Certified correlations of the spin-(1, ½, 1) Heisenberg ladder with decorated rungs

Each cell n ∈ ℤ has spins aₙ, bₙ and cₙ of lengths 1, ½ and 1 (ħ = 1), and

H = Σₙ [aₙ·aₙ₊₁ + cₙ·cₙ₊₁ + aₙ·bₙ + bₙ·cₙ].

Bound the mean of O = aₙ·aₙ₊₁, averaged over n, in every ground state, and then other correlations.

Bounds, including those on probabilities, are rounded outwards (lower ones down, upper ones up). Widths and probabilities come from the printed bounds.

The spectrum of O runs from −2 to 1. A matrix-product state of bond dimension χ = 48 has energy at most U = −3.879 per cell. A ground state of H is a trial state for H + tΣₙO, so if that operator's energy is at least L(t), then t⟨O⟩ ≥ L(t) − U.

For t = −1, that operator is the sum of the translates of

K = c₁·c₂ + a₂·b₂ + b₂·c₂.

The cluster also holds a₃, which this operator leaves free but the sectors count. The lowest sectors of K begin at −3.2564 for total spin ½, −3.2564 for 3/2 and −2.551 for 5/2. The lowest is a root of 4λ⁴ + 20λ³ + 19λ² − 17λ − 16. So ⟨O⟩ ≤ (−3.257 + 3.879)/(−1) ≤ −0.622.

Averaged over translations, any state's density matrix on the consecutive sites c₁, a₂, b₂, c₂, a₃, b₃, c₃, a₄ (written c₁…a₄) has equal marginals on its first and last five spins. Minimizing the energy over all such matrices, at round values of t picked with hindsight from the optimization below, gives:

t | L(t) | ⟨O⟩
−2 | −3.467 | ≤ −0.206
−1 | −2.816 | ≤ −1.063
−0.5 | −3.418 | ≤ −0.922
2 | −6.892 | ≥ −1.507
5 | −11.291 | ≥ −1.483
10 | −18.731 | ≥ −1.486

With t optimized for each side, and shown rounded, the interval closes as follows. Each row rests on separate certificates, which are not printed. At infinite t, H drops out, which leaves a bound on O alone, such as an end of its spectrum. Widths are fractions of the operator's spectral range.

best cluster tried of each length, by L(0) | L(0) | best t (lower, upper) | ⟨O⟩ | width | time
c₁…a₃ | −4.829 | ∞, −1.015 | −2 to −0.683 | 44% | 0.2 s
a₁…c₂ | −4.829 | ∞, −1.02 | −2 to −0.690 | 44% | 0.2 s
a₁…a₃ | −4.426 | ∞, −1.0198 | −1.501 to −0.713 | 26% | 0.5 s
c₁…a₄ | −4.078 | 5.5, −1.00715 | −1.483 to −1.064 | 14% | 2 s

Without any U, c₁…a₄ allows −1.501 to 1; with U = −2.99999 (χ = 1), −1.501 to −0.222; with U = −3.378 (χ = 2), −1.501 to −0.582; with U = −3.764 (χ = 4), −1.497 to −0.951; with U = −3.84 (χ = 8), −1.489 to −1.025.

The same method bounds other means. The last two columns, from the density matrix that gives L(0) and from the trial state, are uncertified.

operator | spectral range | proved on c₁…a₄ | width | at L(0) | trial state
aₙ·aₙ₊₁ | 3 | −1.483 to −1.064 | 14% | −1.346 | −1.268
aₙ·bₙ | 1.5 | −0.929 to −0.272 | 44% | −0.693 | −0.672
cₙ·aₙ₊₁ | 3 | −1.296 to −0.009 | 43% | −0.830 | −0.738
(cₙ·aₙ₊₁)² | 3 | 1.253 to 2.404 | 38% | 1.846 | 1.771
aₙ·cₙ | 3 | 0.087 to 1 | 30% | 0.854 | 0.772
bₙ·aₙ₊₁ | 1.5 | 0.160 to 0.5 | 23% | 0.441 | 0.418
bₙ·bₙ₊₁ | 1 | −0.502 to 0.034 | 54% | −0.234 | −0.215
aₙ·bₙ₊₁ | 1.5 | 0.169 to 0.5 | 22% | 0.474 | 0.418
cₙ·aₙ₊₂ | 3 | −0.197 to 1 | 40% | 0.804 | 0.652

These averages over n have consequences. The spins aₙ and aₙ₊₁ are entangled for at least some n, as −1.064 < −1, the limit for separable states. The spins aₙ and bₙ add up to ½ with mean probability 51.4 to 95.3%. The signs of ⟨bₙ·bₙ₊₁⟩ and ⟨cₙ·aₙ₊₂⟩ stay open.